A particle in a convex heptagon

The vertices are A(2, 0), B(5, 1), C(5, 3), D(4, 4), E(3, 4), F(0, 2) and G(0, 1). Bound the lowest eigenvalue λ of the continuum −∇² with hard walls.

Bounds are rounded outwards (lower ones down, upper ones up), and mean energies are rounded up. Gaps and errors come from the printed bounds.

Each side has a linear function d that vanishes on it, and a point's distance from it is d/|∇d|.

side | function | length | value at (3, 2) | length/distance
AB | d₁ = 3y + 2 − x | √10 | 5 | 2
BC | d₂ = 5 − x | 2 | 2 | 1
CD | d₃ = 8 − x − y | √2 | 3 | 2/3
DE | d₄ = 4 − y | 1 | 2 | 1/2
EF | d₅ = 2x + 6 − 3y | √13 | 6 | 13/6
FG | d₆ = x | 1 | 3 | 1/3
GA | d₇ = x + 2y − 2 | √5 | 5 | 1

The area is S = 14, the perimeter P = 14.418, and the last column adds up to Q = 7.6667. As d₁ + d₂ + d₅ = 13, the inradius is R ≤ 13/(√10 + 1 + √13) ≤ 1.674. With j = 2.4048255… the first zero of J₀, the classical inequalities for convex regions give:

name | inequality | bound
Hersch | λ ≥ (π/2R)² | 0.8804
Makai | λ ≥ (πP/4S)² | 0.6542
Faber–Krahn | λ ≥ πj²/S | 1.297
Pólya–Szegő | λ ≤ j²Q/2S | 1.584
Pólya | λ ≤ (πP/2S)² | 2.617

Next, |∇ψ|² = (1/22)(∂xψ − 3∂yψ)² + (3/10)(∂xψ − ∂yψ)² + (4/55)(3∂xψ + 2∂yψ)². The longest chords in these directions are (11/10)×(1, −3) (between E and (41/10, 7/10)), (13/5)×(1, −1) (between B and (12/5, 18/5)) and (7/5)×(3, 2) (between G and (21/5, 19/5)). On a chord t×v, the squared derivative along v costs at least π²/t², so λ ≥ π²(50/1331 + 15/338 + 20/539) ≥ 1.174.

Barta's bound is the infimum of −∇²φ/φ for a positive φ. With φ = d₁^0.7 d₂^0.8 d₃^0.3 d₄^0.4 d₅^0.6 d₆^0.6 d₇^0.4 that ratio is

2.1/d₁² + 0.16/d₂² + 0.42/d₃² + 0.24/d₄² + 3.12/d₅² + 0.24/d₆² + 1.2/d₇² − 1.12/(d₁d₂) + 0.84/(d₁d₃) + 1.68/(d₁d₄) + 9.24/(d₁d₅) + 0.84/(d₁d₆) − 2.8/(d₁d₇) − 0.48/(d₂d₃) + 1.92/(d₂d₅) + 0.96/(d₂d₆) + 0.64/(d₂d₇) − 0.24/(d₃d₄) − 0.36/(d₃d₅) + 0.36/(d₃d₆) + 0.72/(d₃d₇) − 1.44/(d₄d₅) + 0.64/(d₄d₇) − 1.44/(d₅d₆) + 1.92/(d₅d₇) − 0.48/(d₆d₇).

Exact Bernstein coefficients on 22 triangles show it to be at least 0.981. At (3, 2.1), where d = (5.3, 2, 2.9, 1.9, 5.7, 3, 5.2), it is 0.9838. This bound is below Faber–Krahn's.

Crouzeix–Raviart elements prove λ₂ ≥ 2.88, so Temple's bound is mean − variance/(2.88 − mean). The trial states are d₁d₂d₃d₄d₅d₆d₇ times a polynomial. The mean energy and variance below belong to the polynomial that is best for Temple, and Rayleigh's upper bound has its own.

degree | terms | mean | variance | Temple | Rayleigh | gap/Rayleigh | time
0 | 1 | 1.598 | 0.791 | 0.980 | 1.598 | 39% | 6 ms
1 | 3 | 1.572 | 0.742 | 1.004 | 1.550 | 35% | 7 ms
2 | 6 | 1.539 | 0.5981 | 1.092 | 1.497 | 27% | 9 ms
4 | 15 | 1.562 | 0.4534 | 1.217 | 1.478 | 18% | 10 ms
6 | 28 | 1.564 | 0.378 | 1.276 | 1.472 | 13% | 30 ms
8 | 45 | 1.5643 | 0.3242 | 1.317 | 1.4696 | 10% | 40 ms

Lehmann–Goerisch with 836 quintic finite-element functions gives 1.468382 ≤ λ ≤ 1.468386. Measured from the latter, Temple's error at degree 8 is about 120 times Rayleigh's. At E, with 146.3°, ψ grows as r^1.23, but these polynomials as r².